14 + 8 unequal charges on the sphere S² with the Coulomb repulsion 1/r

22 classical particles lie on the unit sphere in ℝ³: 14 of kind A with charge q = 1 and 8 of kind B with charge q = 2. A pair at chord distance r has the energy qq′ times 1/r. Enclose the lowest total energy E₀.

Bounds are rounded outwards (lower ones down, upper ones up). Unless stated otherwise, gaps come from the printed bounds.

With t = x·y = 1 − r²/2, two unit charges have f(t) = 1/(2 − 2t)^(1/2). The zonal polynomials of S² are P₁ = t, P₂ = (3t² − 1)/2, P₃ = (5t³ − 3t)/2, P₄ = (35t⁴ − 30t² + 3)/8, … By the addition theorem, Σ_ij z_i z_j P_k(t_ij) ≥ 0 for any weights z.

First take z = q. Then any h = Σ c_k P_k ≤ f with c₁, c₂, … ≥ 0 gives E₀ ≥ [900c₀ − 46h(1)]/2, as Σq = 30 and Σq² = 46. That is the Delsarte–Yudin problem for M = 450/23 ≈ 19.565 equal particles. If their low multipoles vanished, a particle's partners would have Σ t^j = M⟨t^j⟩ − 1, with the uniform average ⟨t^j⟩, that is −1, 5.5217, −1, 2.913, −1, 1.795, … The best h of degree m touches f at the nodes t of their Gauss or Radau rule, with weights w, and proves 23 Σ w f. The table uses the unrounded t and w.
m | t (w) | f(t) | lower bound
1 | −0.054 (18.57) | 0.6888 | 294.1
2 | −1 (4.6), 0.257 (13.97) | 0.5000, 0.8206 | 316.4
3 | −0.607 (9.11), 0.479 (9.46) | 0.5578, 0.9792 | 329.87
4 | −1 (1.99), −0.349 (9.23), 0.572 (7.35) | 0.5000, 0.6087, 1.081 | 334.90
5 | −0.802 (4.78), −0.112 (7.88), 0.630 (5.9) | 0.5267, 0.6705, 1.163 | 337.36
6 | −1 (0.95), −0.661 (5.25), −0.011 (6.96), 0.648 (5.41) | 0.5000, 0.5486, 0.7031, 1.192 | 337.93

A single h touches f at the same t for all pairs, whatever their charges. Instead give pairs of the kinds a and b their own h_ab = c_ab + Σ G_k[a, b] P_k ≤ f. If the matrices G_k are positive semidefinite, each multipole term T_k = ½ Σ_ij q_i q_j G_k[a_i, a_j] P_k(t_ij) is nonnegative, and E is a constant plus Σ_pairs qq′(f − h_ab) + Σ T_k. A certificate of degree 4, checked in interval arithmetic, is
h_AA = 0.85137 + 0.6035 P₁ + 0.3805 P₂ + 0.2153 P₃ + 0.0869 P₄
h_AB = 0.84609 + 0.5737 P₁ + 0.3414 P₂ + 0.1731 P₃ + 0.0593 P₄
h_BB = 0.83839 + 0.5454 P₁ + 0.3064 P₂ + 0.1399 P₃ + 0.0405 P₄
The G_k pass an exact positivity test, with determinants 1.7×10⁻⁵, 3.1×10⁻⁵, 0.00016, 3.0×10⁻⁶. The constant is qq′c_ab for each pair, less ½q² Σ_k G_k[a, a] for each particle:
E₀ ≥ 91 × 0.85137 + 224 × 0.84609 + 112 × 0.83839 − 7 × 1.2862 − 16 × 1.0322 = 335.37991.

Semidefinite programs give the best certificates. The middle columns are the dual optimum's nearest shell with at least 0.05 partners, as t (partners), and are uncertified.
degree | A around A | A around B | B around B | lower bound | seconds
1 | −0.016 (13) | −0.052 (14) | −0.088 (7) | 294.1 | 0.08
2 | 0.309 (10.32) | 0.26 (10.01) | 0.207 (5.57) | 316.6 | 0.1
4 | 0.647 (5.7) | 0.573 (4.85) | 0.492 (3.36) | 335.39 | 0.2
6 | 0.753 (3.24) | 0.649 (4.13) | 0.53 (2.49) | 338.958 | 0.2
8 | 0.758 (2.28) | 0.663 (4.93) | 0.537 (1.51) | 339.223 | 0.2
13 | 0.757 (2.01) | 0.666 (5.22) | 0.555 (1.05) | 339.280 | 0.4
22 | 0.757 (2.01) | 0.666 (5.22) | 0.555 (1.05) | 339.280 | 0.97

The best of 800 numerical descents (point group Cs) has its nearest pairs in these ranges (up to four in a row).
pairs | t (partners) | energy of all such pairs
A around A | 0.79 to 0.73 (2.57), 0.36 to 0.17 (2.14), 0.09 to 0.05 (1), −0.08 to −0.21 (2.57) | 73.923
A around B | 0.69 to 0.63 (4.38), 0.21 to 0.03 (3.88), −0.03 (0.13), −0.16 (0.25) | 183.278
B around B | 0.59 to 0.55 (1.75), −0.01 to −0.07 (2.25), −0.3 to −0.31 (1), −0.62 (0.5) | 82.196
So 339.280 ≤ E₀ ≤ 339.397. Relative to the correlation energy (the 87.60 saved over random positions), the gap is 1.7% with a single h of degree 6, and with matrices 52% at degree 1, 26% at 2, 4.6% at 4, 0.50% at 6, 0.20% at 8, 0.13% at 13 and 0.13% at 22.

From unrounded values, the last gap comes from f − h on AA pairs (21%), f − h on AB pairs (15%), T₂ (15%), T₈ (11%) and other terms, each no larger (38% in all). In the degree-22 certificate, the top eigenvectors of G₁, G₂, …, times the charges, weight a B 1.85, 1.7, 1.51, 1.26, 0.96, 0.56, 0.001 times as much as an A, against the charge ratio 2.